Sums of squares for a spin-½ chain with YY, X and Z terms

Each site n ∈ ℤ has a spin ½, with Pauli matrices Xₙ, Yₙ, Zₙ, and

H = Σₙ [YₙYₙ₊₁ + Xₙ + Zₙ].

Bound the ground-state energy per site, e, by writing H as a constant plus squares.

Bounds are rounded outwards (lower ones down, upper ones up). Gaps come from the printed numbers, unless stated otherwise.

Term by term, e ≥ −3. Anticommuting terms do better: (Y₁Y₂ + X₁ + Z₁)² = 3, so e ≥ −√3 ≥ −1.733.

A square A†A has a nonnegative mean, and a Pauli string's lies in [−1, 1]. Write ≃ for equality once summed over translates.
A = 3Y₁ + 6iX₂ + 12Y₂ − 6iZ₂ + 2iX₃ + 7Y₃ − 2iZ₃ has A†A = 282 + 144X₂ + 144Z₂ + 28X₃ + 28Z₃ + 72Y₁Y₂ + 24X₂X₃ − 24X₂Z₃ + 168Y₂Y₃ − 24Z₂X₃ + 24Z₂Z₃ + 42Y₁Y₃ ≃ 282 + 172X₁ + 172Z₁ + 24X₁X₂ − 24X₁Z₂ + 240Y₁Y₂ − 24Z₁X₂ + 24Z₁Z₂ + 42Y₁Y₃.
B = 2Y₁ − 4Y₂ − 7iX₃ − 11Y₃ + 7iZ₃ + 2iX₄ − 2iZ₄ has B†B = 247 + 154X₃ + 154Z₃ − 16Y₁Y₂ + 88Y₂Y₃ − 28X₃X₄ + 28X₃Z₄ + 28Z₃X₄ − 28Z₃Z₄ − 44Y₁Y₃ ≃ 247 + 154X₁ + 154Z₁ − 28X₁X₂ + 28X₁Z₂ + 72Y₁Y₂ + 28Z₁X₂ − 28Z₁Z₂ − 44Y₁Y₃.
The summand of H is then ≃ 0.00329 A†A + 0.00282 B†B − 1.62432 − 0.00016 X₁ − 0.00016 Z₁ + 0.00736 Y₁Y₂ − 0.0141 Y₁Y₃, so e ≥ −1.62432 − 0.00016 − 0.00016 − 0.00736 − 0.0141 = −1.6461.

Matrix-product states of bond dimension χ give e ≤ −1.5971 (χ = 2) and −1.59738 (χ = 4 to 32). From its unrounded means, the best has ⟨A†A⟩ = 3.4 and ⟨B†B⟩ = 7.54. With their weights these contribute 0.0112 + 0.0213 = 0.0325 to its excess of about 0.0487 over −1.6461, and the leftover strings the rest. The best product state found has −1.50000, which puts the correlation energy at about 0.09738. Gaps to −1.59738 below are fractions of that.

A semidefinite program finds the best squares built from all strings, of limited length, in a window of sites, with leftover terms of H bounded by their size:

most factors | most sites spanned | window | strings | e ≥ | gap | time
1 | 1 | 4 | 13 | −1.633 | 37% | 0.01 s
1 | 1 | 12 | 37 | −1.613 | 16% | 0.02 s
2 | 2 | 4 | 40 | −1.619 | 22% | 0.02 s
2 | 2 | 10 | 112 | −1.5992 | 1.9% | 0.3 s
2 | 3 | 6 | 100 | −1.6029 | 5.7% | 0.2 s
3 | 3 | 4 | 112 | −1.619 | 22% | 0.1 s
3 | 3 | 6 | 208 | −1.6029 | 5.7% | 2 s
2 | 3 | 10 | 184 | −1.59823 | 0.87% | 2 s

So −1.59823 ≤ e ≤ −1.59738. The lower bound comes from the row (2, 3, 10), by a separate certificate that is not printed. The row (2, 2, 10) falls from −1.5992 to −1.6020 when the squares may not use Yₙ anywhere, −1.6009 without Xₙ, −1.6009 without Zₙ, −1.5994 without ZₙYₙ₊₁, −1.5994 without YₙXₙ₊₁, −1.5994 without YₙZₙ₊₁ and −1.5994 without XₙYₙ₊₁. Dropping the identity alone widens its unrounded gap by under 1%. Other strings, which it uses no more than these, were not tested.

uncertified mean | best row's optimum | trial state
YₙYₙ₊₁ | −0.389 | −0.381
Xₙ | −0.605 | −0.608
Zₙ | −0.605 | −0.608
XₙXₙ₊₁ | 0.557 | 0.562
XₙZₙ₊₁ | 0.281 | 0.284
ZₙXₙ₊₁ | 0.281 | 0.284
ZₙZₙ₊₁ | 0.557 | 0.562
YₙYₙ₊₂ | 0.224 | 0.208